Delsarte–Yudin and Cohn–Woo three-point bounds for 38 particles on the sphere S⁴ with the Coulomb repulsion 1/r

N = 38 classical particles lie on the unit sphere in ℝ⁵, and r is the chord between two. The energy E sums 1/r over all 703 pairs, and E₀ is its minimum.

Bounds are rounded outwards (lower ones down, upper ones up). The percentages that pairs and triples leave or close come from the printed bounds.

With t = x·y = 1 − r²/2, a pair has f(t) = 1/(2 − 2t)^(1/2). The zonal polynomials of S⁴ are P₁ = t, P₂ = (5t² − 1)/4, P₃ = (7t³ − 3t)/4, P₄ = (21t⁴ − 14t² + 1)/8, P₅ = (33t⁵ − 30t³ + 5t)/8, P₆ = (429t⁶ − 495t⁴ + 135t² − 5)/64, … By the addition theorem, each structure factor S_k = 1 + (1/19) Σ_pairs P_k(t) is a sum of squares. For h = Σ c_k P_k,
E = 722 c₀ − 19 h(1) + Σ_pairs (f − h) + 19 Σ_(k≥1) c_k S_k,
so E₀ ≥ 722 c₀ − 19 h(1) if h ≤ f and c₁, c₂, … ≥ 0.

Where should h touch f? The uniform moments are ⟨t^j⟩ = 0, 1/5, 0, 3/35, 0, 1/21, … If S₁ to S_m vanished, a particle's 37 partners would have Σ t^j = 38⟨t^j⟩ − 1 = −1, 33/5, −1, 79/35, −1, 17/21, … up to j = m. Rule m, the Gauss or Radau quadrature for these sums, puts w partners at each root t of a polynomial. As f's derivatives are nonnegative, its Hermite interpolant there is an h ≤ f. Each has c_k ≥ 0, and proves E₀ ≥ 19 Σ w f. The last column is the rule's own 1 + Σ w P_(m+1)(t), which no real configuration can make negative. All entries are calculated from the unrounded t and w.
m | polynomial | t (w) | f(t) | lower bound | S_(m+1)
1 | 37t + 1 | −1/37 (37) | 0.6977 | 490.5 | −8.2
2 | (t + 1)(45t − 7) | −1 (5.85), 0.156 (31.15) | 0.5000, 0.7695 | 511.0 | −8.3
3 | 40t² + 5t − 7 | −0.485 (16.95), 0.360 (20.05) | 0.5802, 0.8842 | 523.69 | −2.6
4 | (t + 1)(49t² − 4t − 7) | −1 (1.49), −0.339 (19.02), 0.421 (16.49) | 0.5000, 0.6110, 0.9293 | 526.11 | −1.5
5 | 63t³ + 35t² − 17t − 5 | −0.772 (4.56), −0.230 (17.68), 0.447 (14.76) | 0.5312, 0.6375, 0.9505 | 526.740 | 1.8
At m = 6, the rule has a root outside (−1, 1). Rule 5 has S₇ = 3.4, S₈ = −0.13, S₉ = −0.47, S₁₀ = 1.6, S₁₁ = 1.1. Imposing S_k ≥ 0 up to k = 20 gives 526.777.

For an explicit h of degree 5, round the nodes to −0.75, −0.75, −0.25, −0.25, 0.45, 0.45 (doubled where h is tangent). Calculated unrounded and shown to 6 decimals, f's divided differences are
order 0: 0.534522, 0.534522, 0.632456, 0.632456, 0.953463, 0.953463
order 1: 0.152721, 0.195866, 0.252982, 0.458582, 0.866784
order 2: 0.086291, 0.114232, 0.293713, 0.583147
order 3: 0.055883, 0.149568, 0.413476
order 4: 0.078071, 0.219924
order 5: 0.118211
h = 0.534522 + 0.152721(t + 0.75) + 0.086291(t + 0.75)² + 0.055883(t + 0.75)²(t + 0.25) + 0.078071(t + 0.75)²(t + 0.25)² + 0.118211(t + 0.75)²(t + 0.25)²(t − 0.45)
= 0.706335 + 0.348031t + 0.262619t² + 0.268174t³ + 0.261298t⁴ + 0.118211t⁵
= 0.781255 + 0.491109 P₁ + 0.349454 P₂ + 0.214651 P₃ + 0.099542 P₄ + 0.028657 P₅.
Here f − h = (t + 0.75)²(t + 0.25)²(t − 0.45)² f⁽⁶⁾(ξ)/720 ≥ 0, h(1) = 1.964668 and E₀ ≥ 526.73.

Could real particles follow rule 5? Call its shells A, B, C. The polynomials ℓ_a = Σ ℓ_ak P_k that are 1 on shell a and 0 on the others are 0.1472 − 0.3278 P₁ + 1.212 P₂, 0.3948 − 0.8874 P₁ − 2.182 P₂, 0.458 + 1.2152 P₁ + 0.97 P₂. Sums of their products would be uniform averages, so a pair in shell c, at t, would carry 38 Σ ℓ_ak ℓ_bk P_k(t)/n_k − ℓ_a(1)δ_bc − ℓ_b(1)δ_ac triangles with the other sides a and b, where n_k = 1, 5, 14 counts harmonics. The table uses the unrounded t and ℓ, and takes each triangle on one of its sides.
ab on c | Gram determinant | count
AA on A | −1.708 | 0.103
AB on A | −0.519 | −0.375
AC on A | 0.141 | 3.835
BB on A | 0.216 | 7.698
BC on A | 0.31 | 10.353
CC on A | −0.303 | 0.572
BB on B | 0.817 | 7.519
BC on B | 0.742 | 7.17
CC on B | 0.456 | 4.918
CC on C | 0.58 | 7.694
The count is negative for AB on A. The count is positive, although a negative determinant forbids the triangle, for AA on A and CC on A.

For three distinct particles x, y, z let u = x·y, v = x·z, p = y·z − uv and q = (1 − u²)(1 − v²). The zonal polynomials of the azimuths about x become Q₀ = 1, Q₁ = p, Q₂ = (4p² − q)/3, Q₃ = 2p³ − pq, Q₄ = (16p⁴ − 12p²q + q²)/5, Q₅ = (16p⁵ − 16p³q + 3pq²)/3, … Averaged over triples, M_k[i, j] = 36⟨u^i v^j Q_k⟩ + ⟨u^(i+j) (1 − u²)^k⟩ is positive semidefinite, by the same addition theorem, and the Gram determinant requires q ≥ p². A semidefinite program adds this up to total degree D, and interval arithmetic verifies its bound.
D | moments | nearest shells t (w) with w > 0.06, uncertified | lower bound | seconds
10 | 66 | −0.84 (2.6), −0.5 (5.7), −0.17 (14.3), 0.45 (14.3), 0.56 (0.2) | 526.810 | 0.5
12 | 101 | …, −0.54 (4.7), −0.2 (14.8), 0.12 (1), 0.45 (13.4), 0.54 (0.8) | 526.862 | 0.6
14 | 146 | …, −0.59 (3.8), −0.34 (6.4), −0.14 (10.3), 0.34 (2.6), 0.47 (12) | 526.892 | 9.0
16 | 203 | …, −0.46 (5.9), −0.21 (9.6), −0.05 (4.1), 0.42 (9.2), 0.5 (5.1) | 526.930 | 23

The best of 1000 numerical descents has, numerically, 10 kinds of site, with t from −0.999 to 0.568. Its verified energy gives 526.930 ≤ E₀ ≤ 527.158. Random positions average 562.40, so the correlation energy (the amount that the upper bound saves) is 35.24. Pairs alone leave 1.1% of the correlation energy. Triples close 8.7% of that at D = 10, 22.3% at D = 12, 30.2% at D = 14 and 40.2% at D = 16, leaving 0.65%.

At D = 14 the gain over pairs (uncertified) falls to 84% without M₀, 24% without M₁, 46% without M₂, 66% without M₃ and 93% without M₄. It stays above 95% without any one of q ≥ p² and M₅. These tests don't cover the other constraints. At D = 16, S₁ to S₉ are 0, 0.00079, 0, 0.0028, 0.052, 2.3, 2.3, 0.56, 0.20 in the relaxed optimum (where 0 means under 10⁻⁴) and 4.9×10⁻⁸, 0.0011, 0.0047, 0.016, 0.12, 2.5, 1.6, 0.91, 0.36 in the trial. On the trial, the certificate's slack comes from penalized triangles (31%), M₄ (17%), M₂ (14%), M₃ (12%), M₅ (9%), M₁ (8%), M₀ (6%) and smaller terms (3%). No pair's slack can exceed the gap, so interval bounds on it show that a ground state has every r ≥ 0.3.